Raising a lower bound with T1 and T2 operators, a few at a time: 9 electrons in 6 orbitals of the ozonide ion with its O2–O3 bond stretched to 1.90 Å

The ozonide ion (O₃⁻, SMILES [O]O[O-], with its heavy atoms numbered from the left), with its O2–O3 bond stretched from 1.33 to 1.90 Å. It lies in the xy plane. Bond lengths in Å: O1–O2 1.33. We keep 9 electrons in 6 localized ROHF/cc-pVDZ orbitals of the doublet, and freeze the other 16. Filled in the mean field: 1 = σ(O2–O3), 2 = πz(O1–O2), 3 = pz(O3), 4 = p(O3). Half filled: 5 = πz*(O1–O2). Empty: 6 = σ*(O2–O3).

Let a_p and b_p remove an up and a down electron from orbital p, and E_pq = a_p†a_q + b_p†b_q. Then H = Σ h_pq E_pq + ½ Σ (pq|rs) (E_pq E_rs − δ_qr E_ps) is defined by these rounded integrals, with h_pq = h_qp and (pq|rs) = (qp|rs) = (rs|pq). Any others are set to zero. That can drop small repulsion integrals, apart from their mean field, which we add to h. With that and the rounding, this H is only a model of the active space. Energies are in millihartree.
h11 = −4025, h22 = −3454, h33 = −3797, h44 = −3796, h55 = −2690, h66 = −3880, h14 = −5, h16 = 59, h23 = −21, h25 = 371, h35 = −38
(11|11) = 724, (11|22) = 571, (11|33) = 369, (11|44) = 369, (11|55) = 392, (11|66) = 486, (22|22) = 636, (22|33) = 246, (22|44) = 245, (22|55) = 498, (22|66) = 342, (33|33) = 778, (33|44) = 700, (33|55) = 204, (33|66) = 645, (44|44) = 777, (44|55) = 204, (44|66) = 645, (55|55) = 669, (55|66) = 263, (66|66) = 688
(12|12) = 36, (13|13) = 7, (14|14) = 7, (15|15) = 11, (16|16) = 142, (25|25) = 145, (26|26) = 8, (34|34) = 39, (35|35) = 2, (36|36) = 34, (46|46) = 34, (56|56) = 3
(11|16) = 139, (11|23) = 3, (11|25) = −133, (22|16) = 145, (22|23) = −2, (22|25) = −101, (22|35) = −7, (33|16) = −145, (33|25) = −32, (33|35) = 24, (44|16) = −145, (44|25) = −31, (44|35) = 21, (55|14) = 2, (55|16) = 82, (55|23) = −7, (55|25) = 103, (55|35) = −16, (66|16) = −97, (66|25) = −60, (66|35) = 16
(12|13) = 4, (12|15) = −19, (12|26) = 15, (12|36) = −2, (12|56) = −9, (13|15) = −2, (13|36) = −14, (14|25) = 2, (14|46) = −14, (15|26) = −8, (15|56) = 5, (16|25) = −48, (16|35) = −8, (23|25) = −3, (25|35) = −6, (26|56) = −4, (34|45) = 2

E₀ is the lowest energy of this finite-basis H for 9 electrons with total spin 1/2. ⟨H⟩ is linear in the moments γ_pq = ⟨E_pq⟩ and Γ(pq|rs) = ⟨E_pq E_rs⟩ − δ_qr γ_ps, the spin-free one- and two-electron reduced density matrices (RDMs). As H is real, we can take the state to be real, with γ_pq = γ_qp and Γ(pq|rs) = Γ(rs|pq) = Γ(qp|sr). Minimizing ⟨H⟩ over all values of the moments that meet a chosen set of necessary conditions is a semidefinite program, and gives a lower bound (the variational 2-RDM method, or bootstrap).

Our operators are the excitations E_pq, the triplet excitations M_pq = √6 b_p†a_q, the singlet pairs S_pq = b_q a_p + b_p a_q, the triplet pairs T_pq = √6 a_q a_p, the hole pairs S† and T†, and c_p = √2 a_p and c†. The square roots only clear fractions. Averaging a state over all directions of its spin leaves γ and Γ unchanged, so we always do so, for trial states too. Then γ and Γ determine the averages of our operators' products, through ⟨a_p†a_q⟩ = γ_pq/2, ⟨a_p†b_r†b_s a_q⟩ = [2Γ(pq|rs) + Γ(ps|rq)]/6 and ⟨a_p†a_r†a_s a_q⟩ = [Γ(pq|rs) − Γ(ps|rq)]/6, and the same with a and b exchanged.

The N-representability conditions that we impose are:
- Sum rules, two for the number of electrons and one for the total spin: Σ γ_pp = 9, Σ_r Γ(pq|rr) = 8γ_pq and Σ Γ(pq|qp) = −24.
- The square O†O has ⟨O†O⟩ ≥ 0 for every real combination O of the operators in a chosen basis, so that their moment matrix ⟨A†B⟩ is positive semidefinite. It has a block for each type of operator, and the constant 1 counts as type E. Complete blocks give the P (S, T), Q (S†, T†) and G (E, M) conditions.

For a cubic operator O, the three-body terms cancel in the anticommutator {O†, O} = O†O + OO†, which we take as its square. So ⟨{O†, O}⟩ ≥ 0 is one more condition on the same moments (Erdahl). Cubic operators in the basis get blocks of their own, with entries ⟨{A†, B}⟩. The blocks Ec and Ma hold the products E_pq c_r (spin 1/2) and M_pq a_r (spin 3/2), and if complete they give the T2 condition. Sc and Ta hold S_pq c_r (spin 1/2) and T_pq a_r (spin 3/2), and give T1. Not all are independent, as S_pq c_r + S_qr c_p + S_rp c_q = 0. As in the T2′ condition, block Ec can also take linear operators L′ and L″, through ⟨(O + L′)†(O + L′) + (O + L″)(O + L″)†⟩ ≥ 0. We still write this as ⟨{O†, O}⟩, counting L′ and L″ among O's terms and marking them, as in c1′ and c1″.

This H is small enough to diagonalize, so we do that first. To make a trial state, we take the main kets of the exact lowest state, and optimize and round their amplitudes. This trial state, which we don't normalize, gives an upper bound. In its kets, pq creates the singlet pair a_p†b_q† + a_q†b_p†, pp creates a_p†b_p†, and a lone p creates a_p†.
ψ = 200|11 22 33 44 5⟩ − 26|22 33 44 66 5⟩ − 23|11 22 44 66 5⟩ − 22|11 22 33 66 5⟩ − 12|16 22 33 44 5⟩ − 9|16 33 44 55 2⟩ − 5|33 44 55 66 2⟩ + 4|11 22 44 55 3⟩ + 3|11 33 55 66 2⟩ + 3|11 44 55 66 2⟩ − 3|15 22 33 44 6⟩ − 3|16 22 44 55 3⟩ − 2|11 23 44 66 5⟩ + 2|12 33 44 55 6⟩
Its energy is U ≈ −17689.971, and its correlation energy, counted from its first ket, is 31. The orbitals hold 1.96, 1.99, 1.97, 1.98, 1.01 and 0.09 electrons. By the gap we mean U minus the lower bound, and by a gain or loss a rise or fall of the lower bound. We also use E₀ to judge our progress and decide when to stop.

We start with every linear and quadratic operator in the basis. The bound is then −17698.97.

At each step we look for single operators or small groups that would rule out the current minimizer, and shortlist them, mainly by cheap estimates that use ψ. We try each candidate by solving again, and keep the one that raises the bound most per operator. Those that we show or work through are picked afterwards: the winner, and a sample that favours large gains and violations. Choices are made before rounding, and ties or very near ties are broken arbitrarily. Gains, losses and computed bounds follow from the rounded gaps, so a very small gain or loss shows as zero. Moments, matrix entries, weights and other diagnostics are each rounded from unrounded values, so they can disagree in the last digits, or show as zero when small. Numbers are computed in floating point unless they are called proved. Proved bounds are rounded outwards, and the windows between them come from the printed numbers, as do percentages. By the minimizer we mean the optimal moments, taken near their analytic centre if they aren't unique.

The dual solution is a certificate: it writes ⟨H⟩ as the bound plus nonnegative terms, such as weighted squares. A term's slack is its value in ψ, so the slacks add up to the gap and show where the bound, or ψ, falls short. In a tight certificate, an operator's square can therefore have a large weight only if the operator nearly annihilates ψ. A certificate's split into squares isn't unique, so squares that we quote in different places can come from different splits. If a square averages to −v at the minimizer, forcing it up to zero should raise the bound by about kv²/2, where k is its stiffness. A new operator often gains more than that, since it allows other squares too. One extra solve gives the stiffness of every square: 1/k = gᵀ(∇²Φ)⁻¹g, where g is the gradient of that average with respect to the independent moments, and Φ = −μ Σ log det is the interior-point solver's barrier, summed over the blocks and scalar inequalities, at the central path's point with μ = gap/200.

Step 1. The gap is 9.00. We try 13 candidates, and show 8.
Slack in each block or other part of the certificate, leaving out any that rounds to zero: E 5.8, M 0.7, S† 1.9, T† 0.6.
Terms with most slack, taking at most one from each block: the square of E44 + E33 + 0.98 E66 − 3.73 + … with weight 112 has 5.2; the square of S11† + 0.48 S16† + 0.19 S66† + 0.18 S22† + … with weight 101 has 1.6.
(a) The minimizer has Γ(55|66) = 0.46 (0.10 in ψ). For A = E65c5,
⟨{A†, A}⟩ = γ66 + Γ(55|55) − Γ(55|66) = −0.007
So O = A has ⟨{O†, O}⟩ = −0.0070, against 0.0061 in ψ.
Adding E65c5 would give the enlarged matrix the lowest eigenvalue −0.0071, whose eigenvector's square has stiffness 800, which suggests a gain of 0.02. It gains 0.02.
(b) The minimizer has Γ(11|66) = 0.76 (0.11 in ψ) and γ33 = 1.71 (1.97 in ψ). For A = M11a6 and B = M31a5,
⟨{A†, A}⟩ = 3γ11 − 3Γ(11|11) − Γ(11|66) − 2Γ(16|61) = −0.005
⟨{A†, B}⟩ = −2Γ(13|56) − Γ(16|53) = −0.026, ⟨{B†, B}⟩ = 3γ33 − 2Γ(11|33) + Γ(11|55) − Γ(13|31) − Γ(15|51) − 2Γ(33|55) − Γ(35|53) = 0.04
So O = A + 0.5B has ⟨{O†, O}⟩ = −0.021, against 0.028 in ψ.
Adding M11a6 and M31a5 would give eigenvalue −0.017 and stiffness 630, so we expect 0.09. They gain 0.10, and separately they gain 0.02 and 0.00.
Gains from other candidates: E11c1, E55c1 and E65c5 → 0.05; M11a6 → 0.02; M11a6, M31a5 and M51a5 → 0.32; M11a6 and M51a5 → 0.07; S11c3, S44c3 and S66c3 → 0.13; S55c1 → 0.61.
We keep S55c1, which takes three electrons from σ(O2–O3) and πz*(O1–O2).

Step 2. The gap is 8.39. We try 48 candidates, and show 7.
Gains from some candidates: M11a3, M51a6 and M61a3 → 0.01; M11a6 and M31a5 → 0.07; M11a6, M31a5 and M61a6 → 0.18; M11a6 and M61a6 → 0.08; S11c3, S44c3 and S66c3 → 0.12; S11c3, S66c3 and S66c5 → 0.06; S35c1 → 0.18.
A larger group can help where its members can't. So when progress is slow, we may also add many of a block's operators at once, and repeatedly drop those that the certificate needs least. Of the groups along the way that are small enough for one step (never over 14) and keep over 15% of the gain that the pruning starts with, we take the one that gains most per operator. Blocks that are hardly violated or lack fewer than four operators are left out. A dash means that the operators added gain too little to be worth pruning, or that pruning left no such group. In blocks Ec, Ma and Sc the pruning starts from only 64 of the missing operators.
block | lowest eigenvalue if complete | missing operators | gain from all | group left by pruning | its gain | per operator
Ec | −0.091 | 228 | 7.27 | E11c1, E16c1, E16c6, E22c6, E33c1, E35c1, E44c1, E55c1, E56c3, E66c1, c1′ | 2.25 | 0.20
Ma | −0.092 | 90 | 1.32 | M11a6, M31a5, M51a5, M61a6 | 0.42 | 0.11
Sc | −0.15 | 89 | 0.82 | S25c1, S35c1 | 0.25 | 0.13
We keep E11c1, E16c1, E16c6, E22c6, E33c1, E35c1, E44c1, E55c1, E56c3, E66c1 and c1′.

Step 3. The gap is 6.14. We try 29 candidates, and show 10.
Terms with most slack: the square of E16 − 0.83 E44 − 0.81 E33 + 3.67 + … with weight 143 has 1.9; the square of M16 + 0.59 M35 − 0.58 M11 − 0.37 M44 + … with weight 8.4 has 1.1.
The minimizer has Γ(11|55) = 1.85 (1.96 in ψ) and Γ(11|25) = 0.23 (0.00 in ψ; coefficient −266 in ⟨H⟩, counting every term with this moment). For A = S55c1 and B = S25c1,
⟨{A†, A}⟩ = 8 − 4γ11 − 8γ55 + 4Γ(11|55) + 4Γ(55|55) = 0
⟨{A†, B}⟩ = −4γ25 + 2Γ(11|25) + 4Γ(25|55) = 0.29, ⟨{B†, B}⟩ = 4 − 2γ11 − 2γ22 − 2γ55 + Γ(11|22) + Γ(11|55) + 2Γ(22|55) + 2Γ(25|52) = 1.84
So O = A − 0.2B has ⟨{O†, O}⟩ = −0.042, against 0.10 in ψ.
Adding S25c1 would give eigenvalue −0.045 and stiffness 410, so we expect 0.42. It gains 0.36.
Other candidates:
add | lowest eigenvector of the enlarged matrix | eigenvalue −v | eigenvector's square in ψ | k | kv²/2 | gain
E22c1 | 0.5 E55c1 + 0.4 c1′ + 0.4 E16c1 + 0.1 E22c1 + … | −0.0019 | 0.0090 | 53000 | 0.10 | 0.14
E25c1 | 0.5 E55c1 − 0.4 E66c1 + 0.3 c1′ + 0.3 E25c1 + … | −0.0067 | 0.011 | 18000 | 0.40 | 0.50
E36c3, E56c5 | 0.6 c1′ + 0.4 E55c1 − 0.3 E66c1 − 0.3 E33c1 + … | −0.0064 | 0.014 | 4600 | 0.09 | 0.25
E52c1 | 0.5 E55c1 + 0.4 c1′ + 0.4 E16c1 − 0.06 E52c1 + … | −0.0070 | 0.0080 | 23000 | 0.56 | 0.62
S12c5 | S55c1 + 0.07 S12c5 | −0.010 | 0.038 | 910 | 0.05 | 0.07
S15c3 | S55c1 − 0.09 S15c3 | −0.011 | 0.036 | 820 | 0.05 | 0.08
S25c1, S35c1 | S55c1 − 0.1 S25c1 + 0.1 S35c1 | −0.074 | 0.072 | 370 | 1.0 | 0.65
S35c1 | S55c1 + 0.1 S35c1 | −0.033 | 0.035 | 360 | 0.20 | 0.21
S55c2 | S55c2 | −0.040 | 0.030 | 160 | 0.13 | 0.14
We keep E52c1, which takes two electrons from σ(O2–O3) and πz(O1–O2) and puts one into πz*(O1–O2).

Step 4. The gap is 5.52. We try 30 candidates, and show 7.
The minimizer has Γ(11|55) = 1.85 (1.96 in ψ). For A = S55c1 and B = S15c3,
⟨{A†, A}⟩ = 8 − 4γ11 − 8γ55 + 4Γ(11|55) + 4Γ(55|55) = 0
⟨{A†, B}⟩ = 2γ35 + 2Γ(13|51) − 2Γ(35|55) = 0.118, ⟨{B†, B}⟩ = 4 − 2γ11 − 2γ33 − 2γ55 + Γ(11|33) + 2Γ(11|55) + 2Γ(15|51) + Γ(33|55) = 1.37
So O = A − 0.1B has ⟨{O†, O}⟩ = −0.010, against 0.039 in ψ.
Adding S15c3 would give eigenvalue −0.010 and stiffness 880, so we expect 0.04. It gains 0.07.
Other candidates:
add | eigenvector | −v | in ψ | k | kv²/2 | gain
E31c5 | 0.4 E55c1 + 0.4 E16c1 + 0.4 c1′ − 0.08 E31c5 + … | −0.00058 | 0.0060 | 110000 | 0.02 | 0.04
E55c6 | 0.5 E16c1 + 0.4 E55c1 + 0.4 c1′ + 0.2 E55c6 + … | −0.0053 | 0.0066 | 50000 | 0.70 | 0.62
M44a5 | M44a5 | −0.0041 | 0 | 24 | <0.01 | 0.00
S25c1, S35c1 | S55c1 − 0.1 S25c1 + 0.1 S35c1 | −0.056 | 0.057 | 420 | 0.66 | 0.45
S35c2, S55c2 | S55c2 + 0.1 S35c2 | −0.10 | 0.037 | 190 | 1.0 | 0.74
S55c2 | S55c2 | −0.065 | 0.030 | 170 | 0.36 | 0.35
We keep E55c6, which takes two electrons from πz*(O1–O2) and σ*(O2–O3) and puts one into πz*(O1–O2).

Step 5. The gap is 4.90. We try 29 candidates, and show 6.
The minimizer has Γ(11|55) = 1.86 (1.96 in ψ). For A = S55c1 and B = S15c2,
⟨{A†, A}⟩ = 8 − 4γ11 − 8γ55 + 4Γ(11|55) + 4Γ(55|55) = 0
⟨{A†, B}⟩ = 2γ25 + 2Γ(12|51) − 2Γ(25|55) = −0.122, ⟨{B†, B}⟩ = 4 − 2γ11 − 2γ22 − 2γ55 + Γ(11|22) + 2Γ(11|55) + 2Γ(15|51) + Γ(22|55) = 1.78
So O = A + 0.07B has ⟨{O†, O}⟩ = −0.0084, against 0.037 in ψ.
Adding S15c2 would give eigenvalue −0.0083 and stiffness 980, so we expect 0.03. It gains 0.05.
Other candidates:
add | eigenvector | −v | in ψ | k | kv²/2 | gain
E25c1 | 0.5 E55c1 + 0.4 E16c1 + 0.3 c1′ + 0.2 E25c1 + … | −0.0034 | 0.0074 | 25000 | 0.14 | 0.30
M44a5 | M44a5 | −0.0075 | 0 | 30 | <0.01 | 0.00
S25c1 | S55c1 − 0.1 S25c1 | −0.027 | 0.055 | 590 | 0.22 | 0.20
S35c1 | S55c1 + 0.09 S35c1 | −0.022 | 0.030 | 460 | 0.11 | 0.13
S55c2 | S55c2 | −0.085 | 0.030 | 190 | 0.69 | 0.55
We keep S55c2, which takes three electrons from πz(O1–O2) and πz*(O1–O2).

Step 6. The gap is 4.35. We try 29 candidates, and show 7.
Terms with most slack: the square of M16 + 0.71 M35 − 0.55 M11 − 0.49 M44 + … with weight 6.1 has 1.2; the square of E55c1 + E16c1 + 0.94 c1′ + 0.75 E11c1 + … with weight 37 has 0.9.
The minimizer has Γ(33|55) = 1.54 (1.99 in ψ). For A = S55c3 and B = S33c5,
⟨{A†, A}⟩ = 8 − 4γ33 − 8γ55 + 4Γ(33|55) + 4Γ(55|55) = −0.01
⟨{A†, B}⟩ = 4γ35 − 4Γ(33|35) − 4Γ(35|55) = 0.44, ⟨{B†, B}⟩ = 8 − 8γ33 − 4γ55 + 4Γ(33|33) + 4Γ(33|55) = 2.32
So O = A − 0.2B has ⟨{O†, O}⟩ = −0.093, against 0.18 in ψ.
Adding S33c5 and S55c3 would give eigenvalue −0.10 and stiffness 25, so we expect 0.13. They gain 0.10, and separately they gain 0.00 and 0.05.
Other candidates:
add | eigenvector | −v | in ψ | k | kv²/2 | gain
E23c1 | 0.4 c1′ + 0.4 E55c1 + 0.4 E11c1 − 0.2 E23c1 + … | −0.0044 | 0.0043 | 6800 | 0.07 | 0.25
E36c3, E36c5, E56c5 | 0.6 c1′ + 0.4 E55c1 + 0.3 E16c1 − 0.3 E66c1 + … | −0.010 | 0.017 | 4300 | 0.22 | 0.63
E61c1 | 0.5 E16c1 + 0.4 E55c1 + 0.4 c1′ + 0.04 E61c1 + … | −0.0024 | 0.0031 | 68000 | 0.20 | 0.30
M44a5 | M44a5 | −0.010 | 0 | 39 | <0.01 | 0.01
S33c5, S55c3, S66c5 | S55c3 − 0.2 S55c2 − 0.2 S33c5 + 0.07 S66c5 | −0.11 | 0.16 | 15 | 0.09 | 0.12
S35c2 | S55c2 + 0.2 S35c2 | −0.063 | 0.054 | 140 | 0.28 | 0.36
We keep S35c2, which takes three electrons from πz(O1–O2), pz(O3) and πz*(O1–O2).

Step 7. The gap is 3.99. We try 31 candidates, and show 10.
Slack by part: E 0.83, M 1.08, S 0.02, S† 0.49, T† 0.31, Ec 0.92, Sc 0.34.
The minimizer has Γ(33|55) = 1.50 (1.99 in ψ) and γ66 = 0.55 (0.09 in ψ). For A = S55c3 and B = S66c3,
⟨{A†, A}⟩ = 8 − 4γ33 − 8γ55 + 4Γ(33|55) + 4Γ(55|55) = 0.019
⟨{A†, B}⟩ = 4Γ(56|56) = −0.103, ⟨{B†, B}⟩ = 8 − 4γ33 − 8γ66 + 4Γ(33|66) + 4Γ(66|66) = 0.13
So O = A + 0.6B has ⟨{O†, O}⟩ = −0.058, against 0.13 in ψ.
Adding S55c3 and S66c3 would give eigenvalue −0.056 and stiffness 12, so we expect 0.02. They gain 0.07, and separately they gain 0.05 and 0.01.
Other candidates:
add | eigenvector | −v | in ψ | k | kv²/2 | gain
E21c5 | 0.5 E55c1 + 0.4 E16c1 + 0.4 c1′ − 0.1 E21c5 + … | −0.00068 | 0.0051 | 170000 | 0.04 | 0.08
E32c1 | 0.5 E55c1 + 0.4 E16c1 + 0.4 c1′ + 0.02 E32c1 + … | −0.00032 | 0.0049 | 230000 | 0.01 | 0.04
E36c3, E56c5, E66c6 | 0.7 c1′ + 0.3 E55c1 + 0.3 E36c3 − 0.3 E66c1 + … | −0.013 | 0.019 | 1400 | 0.12 | 0.50
E53c1 | 0.5 E16c1 + 0.4 E55c1 + 0.4 c1′ − 0.03 E53c1 + … | −0.0010 | 0.0071 | 44000 | 0.02 | 0.06
E61c1 | 0.5 E16c1 + 0.4 E55c1 + 0.4 c1′ + 0.04 E61c1 + … | −0.0016 | 0.0033 | 89000 | 0.11 | 0.20
c1″ | 0.6 c1′ + 0.4 c1″ + 0.3 E16c1 + 0.3 E55c1 + … | −0.00031 | 0.0030 | 700000 | 0.03 | 0.06
M44a5 | M44a5 | −0.0082 | 0 | 38 | <0.01 | 0.01
S22c5 | S55c2 + 0.07 S35c2 + 0.05 S22c5 | −0.0094 | 0.040 | 1600 | 0.07 | 0.09
S66c2 | 0.9 S55c2 + 0.3 S66c2 + 0.03 S35c2 | −0.029 | 0.061 | 19 | 0.01 | 0.03
We keep E61c1, which takes two electrons from σ(O2–O3) and puts one into σ*(O2–O3).

Step 8. The gap is 3.79. We try 32 candidates, and show 7.
The minimizer has Γ(33|55) = 1.46 (1.99 in ψ) and Γ(22|55) = 1.90 (2.00 in ψ). For A = S55c2, B = S55c3 and C = S35c2,
⟨{A†, A}⟩ = 8 − 4γ22 − 8γ55 + 4Γ(22|55) + 4Γ(55|55) = 0.010
⟨{A†, B}⟩ = −4γ23 + 4Γ(23|55) = −0.009, ⟨{B†, B}⟩ = 8 − 4γ33 − 8γ55 + 4Γ(33|55) + 4Γ(55|55) = 0.038
⟨{A†, C}⟩ = −4γ35 + 2Γ(22|35) + 4Γ(35|55) = −0.167, ⟨{B†, C}⟩ = 2γ25 + 2Γ(23|35) − 2Γ(25|55) = −0.17, ⟨{C†, C}⟩ = 4 − 2γ22 − 2γ33 − 2γ55 + Γ(22|33) + Γ(22|55) + 2Γ(33|55) + 2Γ(35|53) = 2.67
So O = A + 0.5B + 0.1C has ⟨{O†, O}⟩ = −0.013, against 0.041 in ψ.
Adding S55c3 would give eigenvalue −0.010 and stiffness 300, so we expect 0.02. It gains 0.03.
Other candidates:
add | eigenvector | −v | in ψ | k | kv²/2 | gain
E11c6 | 0.5 E16c1 + 0.4 c1′ + 0.4 E55c1 + 0.09 E11c6 + … | −0.00040 | 0.0033 | 190000 | 0.02 | 0.04
E22c1 | 0.5 E55c1 + 0.5 E16c1 + 0.3 c1′ + 0.2 E22c1 + … | −0.0018 | 0.0039 | 40000 | 0.06 | 0.17
E33c6, E36c3, E56c5 | 0.7 c1′ + 0.4 E36c3 + 0.3 E55c1 + 0.3 E16c1 + … | −0.016 | 0.032 | 840 | 0.11 | 0.46
c1″ | 0.6 c1′ + 0.4 c1″ + 0.3 E16c1 + 0.3 E55c1 + … | −0.00053 | 0.0018 | 900000 | 0.13 | 0.17
M22a5, M33a5, M65a6 | 0.8 M33a5 + 0.4 M22a5 + 0.3 M65a6 | −0.041 | 0.0076 | 38 | 0.03 | 0.03
S66c2 | 0.9 S55c2 + 0.4 S66c2 + … | −0.038 | 0.065 | 18 | 0.01 | 0.02
We keep E22c1, which takes two electrons from σ(O2–O3) and πz(O1–O2) and puts one into πz(O1–O2).

Step 9. The gap is 3.62. We try 31 candidates, and show 9.
The minimizer has Γ(22|55) = 1.90 (2.00 in ψ) and γ66 = 0.60 (0.09 in ψ). For A = S55c2 and B = S66c2,
⟨{A†, A}⟩ = 8 − 4γ22 − 8γ55 + 4Γ(22|55) + 4Γ(55|55) = 0.006
⟨{A†, B}⟩ = 4Γ(56|56) = −0.120, ⟨{B†, B}⟩ = 8 − 4γ22 − 8γ66 + 4Γ(22|66) + 4Γ(66|66) = 0.31
So O = A + 0.3B has ⟨{O†, O}⟩ = −0.038, against 0.059 in ψ.
Adding S66c2 would give eigenvalue −0.035 and stiffness 22, so we expect 0.01. It gains 0.03.
Other candidates:
add | eigenvector | −v | in ψ | k | kv²/2 | gain
E25c6 | 0.5 c1′ + 0.5 E16c1 + 0.4 E55c1 − 0.03 E25c6 + … | −0.00060 | 0.0030 | 410000 | 0.07 | 0.10
E32c1 | 0.5 E55c1 + 0.5 E16c1 − 0.3 E33c1 + 0.06 E32c1 + … | −0.0022 | 0.0033 | 23000 | 0.06 | 0.17
E33c6, E36c3, E56c5 | 0.7 c1′ + 0.4 E36c3 + 0.2 E16c1 + 0.2 E55c1 + … | −0.016 | 0.035 | 670 | 0.09 | 0.44
E36c3, E56c5 | 0.7 c1′ + 0.3 E55c1 + 0.3 E16c1 − 0.3 E66c1 + … | −0.0075 | 0.016 | 2400 | 0.07 | 0.27
S22c5 | S55c2 + 0.05 S22c5 + 0.05 S35c2 | −0.010 | 0.040 | 1400 | 0.07 | 0.08
S55c3, S66c5 | 0.7 S55c2 + 0.7 S55c3 + 0.1 S66c5 + 0.08 S35c2 | −0.037 | 0.10 | 21 | 0.01 | 0.08
S66c1 | 0.9 S55c1 + 0.4 S66c1 | −0.012 | 0.062 | 13 | <0.01 | 0.00
S66c5 | S55c2 + 0.05 S35c2 + 0.04 S66c5 | −0.0030 | 0.032 | 2400 | 0.01 | 0.02
We keep E32c1, which takes two electrons from σ(O2–O3) and πz(O1–O2) and puts one into pz(O3). Since E32c1 puts an electron into the nearly full pz(O3), and its adjoint puts an electron into the nearly full πz(O1–O2), both nearly annihilate ψ, and its square averages to only 0.059 there.

Step 10. The gap is 3.45. We try 31 candidates, and show 10.
The minimizer has γ66 = 0.56 (0.09 in ψ). For A = S55c1 and B = S66c1,
⟨{A†, A}⟩ = 8 − 4γ11 − 8γ55 + 4Γ(11|55) + 4Γ(55|55) = 0.029
⟨{A†, B}⟩ = 4Γ(56|56) = −0.088, ⟨{B†, B}⟩ = 8 − 4γ11 − 8γ66 + 4Γ(11|66) + 4Γ(66|66) = 0.15
So O = A + 0.5B has ⟨{O†, O}⟩ = −0.022, against 0.077 in ψ.
Adding S66c1 would give eigenvalue −0.018 and stiffness 13, so we expect less than 0.01. It gains 0.00. The new minimizer satisfies this square mainly by moving Γ(56|56) from −0.0219 to −0.0164.
Other candidates:
add | eigenvector | −v | in ψ | k | kv²/2 | gain
E25c1 | 0.5 E55c1 + 0.5 E16c1 − 0.3 E66c1 + 0.2 E25c1 + … | −0.0016 | 0.0041 | 24000 | 0.03 | 0.10
E33c6, E36c3, E56c5 | 0.7 c1′ + 0.4 E36c3 − 0.2 E66c1 + 0.2 E55c1 + … | −0.022 | 0.041 | 540 | 0.13 | 0.55
E36c3, E56c5 | 0.7 c1′ + 0.3 E55c1 − 0.3 E66c1 − 0.3 E33c1 + … | −0.012 | 0.024 | 1400 | 0.10 | 0.39
E56c5 | 0.5 c1′ + 0.4 E16c1 + 0.4 E55c1 + 0.04 E56c5 + … | −0.0024 | 0.0041 | 27000 | 0.08 | 0.19
M22a5, M33a5, M65a6 | 0.9 M33a5 + 0.4 M65a6 + 0.3 M22a5 | −0.051 | 0.0068 | 28 | 0.04 | 0.04
M33a5, M65a6 | 0.9 M33a5 + 0.4 M65a6 | −0.039 | 0.0064 | 22 | 0.02 | 0.01
M44a5 | M44a5 | −0.0048 | 0 | 38 | <0.01 | 0.00
S22c5 | S55c2 + 0.05 S35c2 + 0.05 S22c5 | −0.0082 | 0.037 | 1800 | 0.06 | 0.07
S66c2 | S55c2 + 0.3 S66c2 + … | −0.023 | 0.056 | 26 | 0.01 | 0.02
We keep E36c3 and E56c5.

In tables, O combines the new operators, and perhaps some already in the basis, so that its square has a negative average at the minimizer.

Steps 11 to 17, showing only what we keep:
step | gap | add | O | ⟨{O†, O}⟩ | in ψ | gain
11 | 3.06 | E25c6 | (no short one found with round coefficients and a sizeable violation) | – | – | 0.21
12 | 2.854 | E33c6 | (no short one found with round coefficients and a sizeable violation) | – | – | 0.141
13 | 2.713 | E23c1 | (no short one found with round coefficients and a sizeable violation) | – | – | 0.096
14 | 2.617 | E53c1 | (no short one found with round coefficients and a sizeable violation) | – | – | 0.185
15 | 2.432 | E36c5 | (no short one found with round coefficients and a sizeable violation) | – | – | 0.133
16 | 2.299 | S55c3 | S55c2 + 0.3 S55c3 + 0.1 S35c2 | −0.010 | 0.035 | 0.086
17 | 2.213 | E65c5 | E65c5 − 0.7 E55c6 − 0.3 E16c1 + 0.2 E22c6 + 0.1 E52c1 − 0.1 E56c3 | −0.011 | 0.020 | 0.050

Step 18. The gap is 2.163. We try 43 candidates, and show 5.
Gains from some candidates: E26c3 and E53c6 → 0.079; E26c3, E53c6 and E66c6 → 0.120; M33a5, M63a6 and M65a6 → 0.043; S22c5 → 0.043; S36c5, S55c6 and S56c3 → 0.029.
We again add many operators at once and prune them. In blocks Ec, Ma and Sc the pruning starts from only 64 of the missing operators.
block | lowest eigenvalue if complete | missing operators | gain from all | group left by pruning | its gain | per operator
Ec | −0.092 | 204 | 1.154 | E11c6, E26c3 | 0.090 | 0.045
Ma | −0.10 | 90 | 0.357 | M22a5, M33a5, M44a5, M53a5, M63a6, M65a6 | 0.155 | 0.026
Sc | −0.20 | 86 | 0.245 | S22c5, S36c5 | 0.043 | 0.022
We keep E11c6 and E26c3.

Steps 19 to 29, showing only what we keep:
step | gap | add | O | ⟨{O†, O}⟩ | in ψ | gain
19 | 2.073 | E53c6, E66c6 | E56c3 + 0.7 E53c6 + 0.5 E55c6 − 0.3 E26c3 − 0.3 E66c6 − 0.24 E33c6 | −0.060 | 0.057 | 0.077
20 | 1.996 | S66c5 | S55c3 + 0.8 S55c2 + 0.2 S66c5 + 0.1 S35c2 | −0.050 | 0.22 | 0.052
21 | 1.944 | E14c4 | (no short one found with round coefficients and a sizeable violation) | – | – | 0.038
22 | 1.906 | E52c6, E56c2 | (no short one found with round coefficients and a sizeable violation) | – | – | 0.065
23 | 1.841 | E26c5 | (no short one found with round coefficients and a sizeable violation) | – | – | 0.036
24 | 1.805 | E41c1 | (no short one found with round coefficients and a sizeable violation) | – | – | 0.030
25 | 1.775 | E13c3 | (no short one found with round coefficients and a sizeable violation) | – | – | 0.028
26 | 1.747 | E23c6 | (no short one found with round coefficients and a sizeable violation) | – | – | 0.021
27 | 1.726 | E25c1 | (no short one found with round coefficients and a sizeable violation) | – | – | 0.033
28 | 1.693 | E21c5 | (no short one found with round coefficients and a sizeable violation) | – | – | 0.023
29 | 1.670 | E13c5 | (no short one found with round coefficients and a sizeable violation) | – | – | 0.024

At steps 13, 17, 19, 24, 26 and 28 we also tried adding many operators at once and pruning them, but got no better small group. With 43 operators added, the bound is −17691.617 and the gap is 1.646. We stop here, after trying two more steps and undoing them, because they gain little per operator. The first one's best candidate, S22c5, would gain only 0.018. Adding many operators at once and pruning them gives no better small group.

To judge what completing one block would gain, we can add up kv²/2 over the negative eigenvectors that it would have at the last minimizer:
block | lowest eigenvalue | Σ kv²/2 | gain
Ec | −0.025 | 0.37 | 0.638
Ma | −0.060 | 0.073 | 0.127
Sc | −0.0074 | 0.003 | 0.048
Ta | 0.11 | 0 | 0.000
Completing every cubic block would leave a gap of 0.989.

The sum-of-squares certificate for the conditions that we chose, rounded to rational numbers and verified in exact arithmetic, proves E₀ ≥ −17691.617. These are some of its main squares:
weight | operator | slack
95 | S11† + 0.29 S16† + 0.14 S66† + 0.13 S44† + … | 0.04
53 | S33† + 0.15 S44† + 0.15 S66† − 0.14 S16† + … | 0.03
52 | S44† + 0.13 S66† − 0.12 S16† + … | 0.03
63 | c1′ + 0.9 E16c1 + 0.72 E55c1 − 0.61 E44c1 + … | 0.51
11 | S55c2 + 0.28 S55c3 + 0.09 S35c2 + 0.03 S66c5 | 0.38
7.9 | E16c1 + 0.82 E25c1 + 0.82 E55c1 − 0.49 E56c3 + … | 0.15
To see why S44† and S66† go together, note that S44†|11 22 33 66 5⟩ = S66†|11 22 33 44 5⟩. These kets have amplitudes −22 and 200 in ψ, so they cancel in S44† + 0.11 S66†. Its square averages to 0.00087 in ψ, against 0.047 for S44† alone.
Note that E55c1|11 22 33 44 5⟩ = 0.5 E44c1|11 22 33 44 5⟩. So this ket of ψ is annihilated by E55c1 − 0.5 E44c1. Its square averages to 0.038 in ψ, against 2.0 for E55c1 alone.
Since E25c1 puts an electron into the nearly full πz(O1–O2), and its adjoint puts an electron into the nearly full σ(O2–O3), both nearly annihilate ψ, and its square averages to only 0.043 there.

With the trial state, we have proved −17691.617 ≤ E₀ ≤ −17689.970, a window of 1.647, or 5.3% of ψ's correlation energy. Our earlier diagonalization gave E₀ ≈ −17690.113, so the lower bound is off by 1.504 and the upper by 0.143.